Frustrated O(5) quantum rotors on the triangular lattice

Each site of the infinite triangular lattice has a unit vector n with 5 components, whose squared angular momentum L² has levels l(l + 3). A site has 6 neighbours.
H = ½ Σ L_i² + 8 Σ_⟨ij⟩ n_i·n_j.
Bound the ground-state energy per site, e.

Bounds are rounded outwards (lower ones down, upper ones up). Gaps come from the printed bounds.

Write the coupling as −24n·γn, where the matrix γ has −1/6 on bonds. Since (Σ n)² ≥ 0 on each triangle, −1 ≤ γ ≤ 1/2, and dropping L² gives e ≥ −12. Next give each bond the share |γ_ij| of its ends' kinetic energy. Its ground state is rotation invariant, and there it is |γ_ij| times the pendulum L² − 48 cos θ, with cos θ = −n_i·n_j, which is tridiagonal on the zonal harmonics C_l, since cos θ C_l = ((l + 3)C_(l+1) + l C_(l−1))/(2l + 3). Its off-diagonal entries are negative, so putting any positive numbers in place of the C_l bounds it by the least ratio of a row's value to its C_l. Successive ratios C_l/C_(l−1) = 0.643, 0.52, 0.424, 0.349, 0.291, 0.25, 0.272, 1, 1, … give at least −30.92. The shares add up to ½ per site, so e ≥ −15.460.

Completing a square gives L_i² ≥ div F_i − F_i² for any tangent field F_i. For a matrix B = b(γ), let F_i be the part of (Bn)_i tangent to the sphere, and s = n_i·(Bn)_i. Then L_i² ≥ 4(B_ii − s) + s² − (Bn)_i², and s² − 4s ≥ −4. What is left of H is a quadratic form in unit vectors, which its extreme eigenvalue bounds, so
e ≥ 2 tr b − 2 − ½ max(b² + 48γ),
with the trace taken per site and the maximum over −1 ≤ γ ≤ 1/2. Closed walks give tr γ² = 6/6² = 1/6, tr γ³ = −12/6³ = −1/18, tr γ⁴ = 90/6⁴, tr γ⁵ = −360/6⁵ and tr γ⁶ = 2040/6⁶, while tr γ = 0.
b = 3.82 − 4.78γ has tr b = 3.82 and b² + 48γ = 14.5924 + 11.4808γ + 22.8484γ² ≤ 26.045, so e ≥ −7.383.
b = 4.78 − 5.96γ − 3.31γ² has tr b ≈ 4.22833 and b² + 48γ = 22.8484 − 8.9776γ + 3.878γ² + 39.4552γ³ + 10.9561γ⁴ ≤ 24.946, so e ≥ −6.017.
b = 4.94 − 5.23γ − 4.74γ² − 3.08γ³ has tr b ≈ 4.32111 and b² + 48γ = 24.4036 − 3.6724γ − 19.4783γ² + 19.15γ³ + 54.6844γ⁴ + 29.1984γ⁵ + 9.4864γ⁶ ≤ 24.571, so e ≥ −5.644.
The spherical model's b = √(24 − 48γ) has tr b ≥ 4.4524 by Gauss quadrature, so e ≥ −5.096.

From above, independent rotors with |ψ|² = exp(κ cos θ), about axes that sum to zero on each triangle, have ⟨cos θ⟩ = m(κ) = I_(5/2)(κ)/I_(3/2)(κ) and energy ½κm − 12m². At κ = 7.9, m = 0.7652 and e ≤ −4.003. If |ψ|² is the distribution of the directions of correlated Gaussian vectors, the bound is only −3.224.

The table collects the lower bounds, by the degree of b. Gaps to −4.003 are relative to the best trial state's |e|, 4.003.
method | e ≥ | gap | seconds
single bonds | −15.460 | 286% | –
degree 1 | −7.383 | 84% | 0.003
degree 2 | −6.017 | 50% | 0.006
degree 3 | −5.644 | 41% | 0.01
degree 5 | −5.300 | 32% | 0.02
degree 8 | −5.163 | 29% | 0.08
square root | −5.096 | 27% | 0.06
So −5.096 ≤ e ≤ −4.003. Second-order perturbation theory gives −(3 × 64)/20 ≈ −9.600, below the proved floor.

With the coupling scaled, and the better lower bound's gap relative to the size of the upper bound:
factor | e ≥ (bonds) | e ≥ (square root) | e ≤ | state | gap
1/8 | −0.756 | −0.153 | −0.104 | Gaussian | 47%
1/4 | −2.341 | −0.522 | −0.370 | Gaussian | 41%
1/2 | −6.32 | −1.71 | −1.22 | Gaussian | 40%
2 | −35.43 | −13.41 | −11.92 | product | 13%
4 | −77.70 | −32.20 | −30.17 | product | 6.7%
16 | −346.50 | −158.39 | −154.56 | product | 2.5%